Error bounds on the valence s population of O′ in triplet HOO⁺

HOO⁺ lies in the yz plane, with z pointing from O to O′ and H on the +y side. It has O–H = 1.03 Å, O–O′ = 1.22 Å and ∠HOO′ = 117°. Ĥ is the Coulomb Hamiltonian of 12 electrons (4 more are frozen) in 9 orbitals: 3a′² 4a′² 5a′² 6a′² 1a″² 7a′¹ 2a″¹ of Hartree–Fock (ROHF) in cc-pVDZ, and the 2 virtual combinations closest to the STO-3G space. Its rounded integrals define a finite-basis problem, not the continuum one. Energies are in mEh, with totals counted from E(ROHF) = −149.792 Eh. The spin-averaged Fock levels are 3a′ −2055, 4a′ −1543, 5a′ −1184 (45% on O′), 6a′ −1082 (74% on O), 1a″ −1080 (66% on O), 7a′ −659 (88% on O′), 2a″ −613 (66% on O′), 8a′ 56 (57% on H) and 9a′ 203 (50% on O). Percentages are uncertified weights of orbitals on atoms and, below, of vectors in excitations i → a of the ROHF determinant (only the largest are listed).

ψ is the lowest of 1722 ³A″ states (in Cs), and A is the valence s population of O′, the number of electrons in that atomic orbital. Operators are projected on these states. Atomic orbitals are the valence STO-3G functions, projected on the active orbitals and Löwdin-orthogonalized. Enclose ⟨A⟩ in ψ from the means E, a and standard deviations σ, Δ of Ĥ, A in trial states φ: configuration interaction truncated by excitation rank. A sharp floor under the second level may be used. Bounds are rounded outwards. Widths are taken from the printed bounds; other table entries, intermediate steps and diagnostics use unrounded values.

As an exception, ratios quoted in the text come from the printed numbers. Bounds on sin θ are rounded up, and the worst-case cos θ down.

The one-electron matrix of A has the rounded eigenvalues 0 (×8), 1. Filling the unrounded ones from either end with 7 up spins and 5 down spins gives A₋ = 0 ≤ A ≤ A₊ = 2. Shell by shell, ROHF gives 2×0.4047 (3a′) + 2×0.4060 (4a′) + 2×0.0959 (5a′) + 2×0.0155 (6a′) + 7×10⁻⁶ (7a′) ≈ 1.844. The determinant's Δ² = 2×0.164² (4a′ → 9a′) + 2×0.164² (3a′ → 9a′) + 2×0.0799² (5a′ → 9a′) + 2×0.0680² (4a′ → 8a′) + 2×0.0678² (3a′ → 8a′) + 2×0.0330² (5a′ → 8a′) + … ≈ 0.379², and its σ² = 464² is 11% 5a′ 1a″ → 2a″ 9a′, 7.8% 5a′² → 9a′² and 5.5% 5a′ 6a′ → 7a′ 9a′. The second ³A″ level (61% 6a′ → 7a′), rounded down, is β = 125. A verified Cholesky factorization of Ĥ − β plus a rank-one term proves that only ψ lies below it (this step needs the whole matrix, and is not timed below).

Write ψ = φ cos θ + χ sin θ, with χ ⊥ φ. Any admixture of levels above β adds to the spread of φ's energy, so (Temple, Eckart) tan θ ≤ σ/(β − E), which for CISD is 129.6/(125 + 102.4): at worst, sin θ = 0.496 and cos θ = 0.8683. If B ⪰ 0 has mean b in φ, Cauchy–Schwarz gives ⟨B⟩ ≥ ⟨ψ|B|φ⟩²/b ≥ (b cos θ − Δ sin θ)²/b for a positive bracket (Weinhold). Here a = 1.853 and Δ = 0.3627. For B = A the bracket is 1.853×0.8683 − 0.3627×0.496 = 1.429, so ⟨A⟩ ≥ 1.429²/1.853 ≈ 1.10. For B = 2 − A the bracket is 0.147×0.8683 − 0.3627×0.496 = −0.052, which adds nothing to A₊.

The same steps for each trial state, with the milliseconds taken to find it, give:
φ | dimension | ms | E | σ | a | Δ | sin θ ≤ | lower | upper
ROHF | 1 | <0.1 | 0.0 | 464 | 1.844 | 0.379 | 0.966 | A₋ | A₊
CIS | 32 | 0.2 | −4.5 | 456 | 1.839 | 0.384 | 0.963 | A₋ | A₊
CISD | 250 | 2 | −102.4 | 130 | 1.853 | 0.363 | 0.496 | 1.10 | A₊
CISDT | 824 | 35 | −104.6 | 102 | 1.852 | 0.363 | 0.406 | 1.29 | A₊
CISDTQ | 1449 | 210 | −107.6 | 18.3 | 1.853 | 0.362 | 0.0783 | 1.78 | 1.91
CISDTQ5 | 1698 | 340 | −107.7 | 6.25 | 1.853 | 0.362 | 0.0269 | 1.832 | 1.872

The width at CISDTQ5 is 4.5 times 0.00885, the distance from ROHF's 1.84423 to the uncertified true 1.85308.

Diagonalization (uncertified) gives E₀ = −107.66 and ⟨A⟩ = 1.8531, and locates the slack. For some of the trial states, the table compares the bound on sin θ that an exact E₀ would allow with the true value, and then shows what the error χ is made of and how much it changes ⟨A⟩:
φ | E − E₀ | Eckart's √((E − E₀)/(β − E₀)) | true sin θ | χ | unsigned cosine of χ and (A − a)φ | linear term, sin 2θ ⟨χ, Aφ⟩ | ⟨A⟩ − a
CISD | 5.3 | 0.16 | 0.048 | 41% quadruples | 0.0073 | 0.00025 | 0.00011
CISDT | 3.0 | 0.12 | 0.033 | 84% quadruples | 0.031 | 0.00076 | 0.00083
CISDTQ | 0.068 | 0.018 | 0.0040 | 83% 5-fold excitations | 0.0022 | −6.2×10⁻⁶ | −8.0×10⁻⁶
CISDTQ5 | 0.0077 | 0.0058 | 0.0013 | 97% 6-fold excitations | 0.0022 | 2.1×10⁻⁶ | 2.1×10⁻⁶

At CISDT, the bound on sin θ is 12 times the truth: it allows for an error only 233 above E₀, while the root-mean-square excitation is 3060. For CISDT, (A − a)φ is 94% singles and χ mainly quadruples, and taking the two as parallel overstates the linear term 32-fold.

With CISDTQ5's sin θ ≤ 0.0269, other observables are bounded too:
observable | range | ROHF | a | Δ | lower | upper
mean square charge of O′, (n − 6)², where n counts the electrons in its valence atomic orbitals | [0, 16] | 1.1 | 0.76 | 0.987 | 0.70 | 0.83
occupation of 8a′, the number of electrons in that orbital | [0, 2] | 0 | 0.028 | 0.200 | 0.018 | 0.041

Varying ∠HOO′, with new orbitals, CISDTQ5 gives:
∠HOO′ | β − E | σ | sin θ ≤ | range | a | Δ | lower | upper
90° | 249 | 5.06 | 0.0204 | [0, 2] | 1.853 | 0.363 | 1.837 | 1.868
117° | 233 | 6.25 | 0.0269 | [0, 2] | 1.853 | 0.362 | 1.832 | 1.872
140° | 226 | 7.10 | 0.0315 | [0, 2] | 1.855 | 0.360 | 1.830 | 1.877
160° | 224 | 7.38 | 0.0330 | [0, 2] | 1.857 | 0.358 | 1.831 | 1.880